Josephson array at offset charge 2/5 on the star lattice: moment bootstrap

On the infinite star lattice (the 3.12.12 tiling, whose triangles are joined by link bonds), each site has a phase θ and an integer charge n = −i∂/∂θ. A site has 2 triangle bonds and 1 link bond. With ν = n − 2/5 and θ_ij = θ_i − θ_j,
H = ½ Σ ν_i² − (2/3) Σ_triangle cos θ_ij − (1/6) Σ_link cos θ_ij.
Bound the ground-state energy per site, e.

Bounds and proved ranges are rounded outwards (lower ends down, upper ends up). Gaps come from the rounded bounds.

A first lower bound is an uncertainty relation. Let C + iS = (2/3) Σ_triangle exp i(θ − θ_j) + (1/6) exp i(θ − θ_link) around a site, so that C² + S² ≤ 9/4. For A = ν − i(1/2)S, A†A ≥ 0 reads ν² ≥ ½C − ¼S². A site's energy is at least ½ν² − ½C ≥ (1/8)C² − ¼C − 9/32, so e ≥ −13/32. Using instead ν² ≥ 0.16 and C ≤ 3/2 gives −0.67.

Trial states give the upper bounds −0.1967 from a mean-field product with ⟨n⟩ = 0.41 and |⟨exp iθ⟩| = 0.74; −0.2440 from a product of clusters of 3 sites.

The bootstrap works with the moments of a large periodic lattice's ground state, which stays a ground state when averaged over the space group, complex conjugation and the global phase. Let 1 be a neighbour of site 0 across a triangle bond and 2 be a neighbour across a link bond, with a prime for another such neighbour, and average over the choices. Products are Weyl-ordered. Then
e = ½⟨ν²⟩ − (2/3)⟨cos(θ₀ − θ₁)⟩ − (1/12)⟨cos(θ₀ − θ₂)⟩.
Minimizing this under constraints that the ground state obeys gives a lower bound. For any operators O, the matrix ⟨O†O′⟩ is positive (positivity), and ⟨[H, O]⟩ = 0 (stationarity). As no O can lower the energy, the matrix G(O, O′) = ½⟨O†[H, O′] + O′†[H, O]⟩ is positive too (stability). For example,
⟨[H, ν₀ exp i(θ₀ − θ₁)]⟩ = −1/3 − (1/3)⟨cos(θ₁ − θ₁′)⟩ − (1/12)⟨cos(θ₁ − θ₂)⟩ − ⟨ν₀ν₁ cos(θ₀ − θ₁)⟩ + ⟨ν₀² cos(θ₀ − θ₁)⟩ + (1/3)⟨cos(2θ₀ − 2θ₁)⟩ + (1/3)⟨cos(2θ₀ − θ₁ − θ₁′)⟩ + (1/12)⟨cos(2θ₀ − θ₁ − θ₂)⟩ = 0
⟨[H, ν₀ exp i(θ₀ − θ₂)]⟩ = −1/12 − (2/3)⟨cos(θ₁ − θ₂)⟩ − ⟨ν₀ν₂ cos(θ₀ − θ₂)⟩ + ⟨ν₀² cos(θ₀ − θ₂)⟩ + (1/12)⟨cos(2θ₀ − 2θ₂)⟩ + (2/3)⟨cos(2θ₀ − θ₁ − θ₂)⟩ = 0
G(exp(iθ), exp(iθ)) = 1/2 + ⟨ν⟩
G(exp(−iθ), exp(−iθ)) = 1/2 − ⟨ν⟩
G(exp i(θ₀ − θ₁), exp i(θ₀ − θ₁)) = 1

The first rung is positivity for the operators 1, ν₀, and ν_j and exp ±iθ_0j for the 3 neighbours j of site 0. Later rungs add stationarity and stability, which grow with the moments in use, and these groups of operators (not counting any that the first rung has):
phases (22 operators): exp iθ within four steps
far (34 operators): ν and exp iθ_ij on bonds with an end within two steps
two-step (14 operators): exp iθ_ik for two-step paths ijk that contain site 0
doubles (24 operators): exp 2iθ_ij on bonds at site 0, and exp ±i(θ_ji + θ_jk) for paths ijk that contain site 0
kicks (40 operators): exp iθ_i times 1, ν_i, ν_j or exp iθ_ij, and adjoints, on the same bonds
currents (12 operators): ν_i exp ±iθ_ij there
integers: ⟨O†N(N − 1)O′⟩ is positive for phase factors O, as N = n₀ or n₀ + n_j is a whole number
Each dual certificate is checked in interval arithmetic. Its residual is controlled by a priori bounds from ⟨ν²⟩ ≤ 1.7, which holds because e is at most the energy of n = 0.

Each row keeps the earlier constraints. Where there was a choice, the first column shows the gap that each candidate would leave, and the best was taken. Gaps to −0.2440 are relative to the best trial state's gain over the state n = 0, which is 0.08 + 0.2440 = 0.3240.
gap if added | added | moments | largest matrix | e ≥ | gap | seconds (other candidates excluded)
– | first rung | 17 | 11 | −0.3421 | 30% | 0.01
phases 30%, far 28%, two-step 28%, doubles 17%, kicks 16%, currents 17%, integers 30%, stationarity 30%, stability 30% | kicks | 56 | 20 | −0.2963 | 16% | 0.03
phases 16%, far 14%, two-step 15%, doubles 16%, currents 16%, integers 16%, stationarity 16%, stability 16% | far | 135 | 45 | −0.2898 | 14% | 0.05
phases 14%, two-step 14%, doubles 14%, currents 14%, integers 14%, stationarity 14%, stability 14% | stationarity | 135 | 45 | −0.2887 | 14% | 0.06
phases 14%, two-step 14%, doubles 14%, currents 12%, integers 14%, stability 14% | currents | 203 | 57 | −0.2821 | 12% | 0.1
phases 12%, two-step 12%, doubles 9.8%, integers 9.7%, stability 12% | integers | 240 | 57 | −0.2755 | 9.7% | 0.2
phases 9.7%, two-step 9.4%, doubles 8.8%, stability 9.7% | doubles | 414 | 81 | −0.2726 | 8.8% | 0.3
phases 8.8%, two-step 8.5%, stability 8.8% | two-step | 567 | 93 | −0.2715 | 8.5% | 0.4
phases 8.5%, stability 8.5% | phases | 639 | 93 | −0.2715 | 8.5% | 0.5
– | stability | 794 | 93 | −0.2715 | 8.5% | 0.9
The last rung has 80 stationarity equations. Its gap is 12% without currents, 10% without far, 9.6% without integers, 9.4% without doubles, 8.8% without two-step, 8.7% without stationarity and still 8.5% without any one of stability, phases or kicks.

Some optimal moments of the first and last rungs follow. They are uncertified, and quantities at an optimum use their unrounded values. Extremizing a moment on the last rung, with the energy held below the best trial state's, proves a range for it. A dash marks a first-rung moment that isn't in e.
moment | first rung | last rung | proved range
⟨ν⟩ | – | −0.01 | −0.20 to 0.20
⟨ν²⟩ | 0.29 | 0.40 | 0.35 to 0.52
⟨cos(θ₀ − θ₁)⟩ | 0.66 | 0.65 | 0.58 to 0.69
⟨cos(θ₀ − θ₂)⟩ | 0.62 | 0.47 | 0.006 to 0.62
⟨ν₀ν₁⟩ | – | −0.15 | −0.22 to −0.06
⟨cos(2θ₀ − 2θ₁)⟩ | – | 0.185 | 0.138 to 0.219
The mean charge ⟨n⟩ = ⟨ν⟩ + 2/5 is strictly between 0 and 1, which excludes a Mott insulator of integer filling. In all, −0.2715 ≤ e ≤ −0.2440. Fitted to the last rung's moments, the operator A ≈ ν₀ + 0.013 − 0.56i Σ_triangle sin θ_0j − 0.23i Σ_link sin θ_0j + 0.083i Σ_triangle sin 2θ_0j + 0.034i Σ_link sin 2θ_0j has ⟨A†A⟩ = 0.017 before rounding, against 0.40 for its first term alone, so its square is a nearly tight constraint.

With kicks, far, stationarity, currents and integers added, at other Josephson couplings:
factor | e ≥ | trial state's e | ⟨ν⟩
1/4 | 0.0399 | 0.0472 | −0.26 to 0.08
1/2 | −0.054 | −0.036 | −0.25 to 0.18
2 | −0.796 | −0.766 | −0.24 to 0.24
4 | −1.968 | −1.919 | −0.32 to 0.32